Anderson's cluster bound for the Ising model in a tilted field on the infinite honeycomb lattice

Each site is bonded to its three nearest neighbours. With Pauli matrices, H = Σ J ZᵢZⱼ − Σ h Xᵢ − Σ b Zᵢ. Enclose the ground-state energy per site, e₀, for
  (a) J = −1; h = 1; b = 2
  (b) J = −1; h = 3; b = 1

Bounds are rounded outwards (lower ones down, upper ones up). Percentages come from the rounded numbers as printed.

(a) The lattice contains an open chain of four sites, with bonds 1–2, 2–3, 3–4. Let K be the same model on this cluster, with J = −3; h = 1 on sites 1, 4 and 2 elsewhere; b = 2 on sites 1, 4 and 4 elsewhere. Its couplings total ΣJ = −9, Σh = 6, Σb = 12, which is what H has for 6 sites, counting half of each bond at a site. The lattice's symmetries reach every site and every bond, so all copies of K add up to a multiple of H. Hence e₀ is at least K's lowest level divided by that number of sites.

No off-diagonal element is positive, so by Perron–Frobenius some ground state is nonnegative and has every symmetry. Up to the site permutation (1 4)(2 3), the amplitudes (with their weights) are ψ₁ on ↑↑↑↑ (1), ψ₂ on ↓↑↑↑ (2), ψ₃ on ↑↓↑↑ (2), ψ₄ on ↓↓↑↑ (2), ψ₅ on ↓↑↓↑ (2), ψ₆ on ↓↑↑↓ (1), ψ₇ on ↑↓↓↑ (1), ψ₈ on ↓↓↓↑ (2), ψ₉ on ↓↓↑↓ (2), ψ₁₀ on ↓↓↓↓ (1). The weight w counts the configurations that share an amplitude. K is symmetric for the squared norm Σ wψ², and ⟨K⟩ = Σ wψ(Kψ)/Σ wψ². On the amplitudes, K acts as
  (Kψ)₁ = −21ψ₁ − 2ψ₂ − 4ψ₃
  (Kψ)₂ = −ψ₁ − 11ψ₂ − 2ψ₄ − 2ψ₅ − ψ₆
  (Kψ)₃ = −2ψ₁ − ψ₃ − ψ₄ − ψ₅ − 2ψ₇
  (Kψ)₄ = −2ψ₂ − ψ₃ − 3ψ₄ − 2ψ₈ − ψ₉
  (Kψ)₅ = −2ψ₂ − ψ₃ + 9ψ₅ − 2ψ₈ − ψ₉
  (Kψ)₆ = −2ψ₂ − ψ₆ − 4ψ₉
  (Kψ)₇ = −4ψ₃ + 7ψ₇ − 2ψ₈
  (Kψ)₈ = −2ψ₄ − 2ψ₅ − ψ₇ + 5ψ₈ − ψ₁₀
  (Kψ)₉ = −ψ₄ − ψ₅ − 2ψ₆ + 7ψ₉ − 2ψ₁₀
  (Kψ)₁₀ = −2ψ₈ − 4ψ₉ + 3ψ₁₀
For any positive ψ, the lowest level is a weighted average of the entry-by-entry ratios Kψ/ψ, as the overlap of ψ with that nonnegative ground state shows. So the least ratio is a lower bound (Barta). ψ = (87, 9, 9, 2, 1, 2, 2, 1, 1, 1) gives Kψ = (−1881, −194, −190, −36, −21, −24, −24, −4, −2, −3), so e₀ ≥ (−627/29)/6 = −209/58 ≥ −3.6035.

For an upper bound, give every site the unnormalized amplitudes (9, 1) on ↑, ↓, with ⟨Z⟩ = 40/41 and ⟨X⟩ = 9/41. With 3/2 bonds per site, e₀ ≤ −(3/2)·(40/41)·(40/41) − 9/41 − 2·(40/41) = −6049/1681 ≤ −3.5984.

Hence −3.6035 ≤ e₀ ≤ −3.5984, a gap of 0.14% of the trial energy's depth below the spectrum's mean (at 0).

(b) The lattice contains an open chain of four sites, with bonds 1–2, 2–3, 3–4. Let K be the same model on this cluster, with J = −3; h = 3 on sites 1, 4 and 6 elsewhere; b = 1 on sites 1, 4 and 2 elsewhere. Its couplings total ΣJ = −9, Σh = 18, Σb = 6, which is what H has for 6 sites.

Now
  (Kψ)₁ = −15ψ₁ − 6ψ₂ − 12ψ₃
  (Kψ)₂ = −3ψ₁ − 7ψ₂ − 6ψ₄ − 6ψ₅ − 3ψ₆
  (Kψ)₃ = −6ψ₁ + ψ₃ − 3ψ₄ − 3ψ₅ − 6ψ₇
  (Kψ)₄ = −6ψ₂ − 3ψ₃ − 3ψ₄ − 6ψ₈ − 3ψ₉
  (Kψ)₅ = −6ψ₂ − 3ψ₃ + 9ψ₅ − 6ψ₈ − 3ψ₉
  (Kψ)₆ = −6ψ₂ + ψ₆ − 12ψ₉
  (Kψ)₇ = −12ψ₃ + 5ψ₇ − 6ψ₈
  (Kψ)₈ = −6ψ₄ − 6ψ₅ − 3ψ₇ + ψ₈ − 3ψ₁₀
  (Kψ)₉ = −3ψ₄ − 3ψ₅ − 6ψ₆ + 5ψ₉ − 6ψ₁₀
  (Kψ)₁₀ = −6ψ₈ − 12ψ₉ − 3ψ₁₀
ψ = (89, 36, 33, 23, 14, 15, 18, 14, 10, 11) gives Kψ = (−1947, −786, −720, −498, −303, −321, −390, −295, −217, −237), so e₀ ≥ (−1947/89)/6 = −649/178 ≥ −3.6461.

For an upper bound, give every site the unnormalized amplitudes (5, 2) on ↑, ↓, with ⟨Z⟩ = 21/29 and ⟨X⟩ = 20/29. With 3/2 bonds per site, e₀ ≤ −(3/2)·(21/29)·(21/29) − 3·(20/29) − 21/29 = −6021/1682 ≤ −3.5796.

Hence −3.6461 ≤ e₀ ≤ −3.5796, a gap of 1.9% of the trial energy's depth below the spectrum's mean (at 0).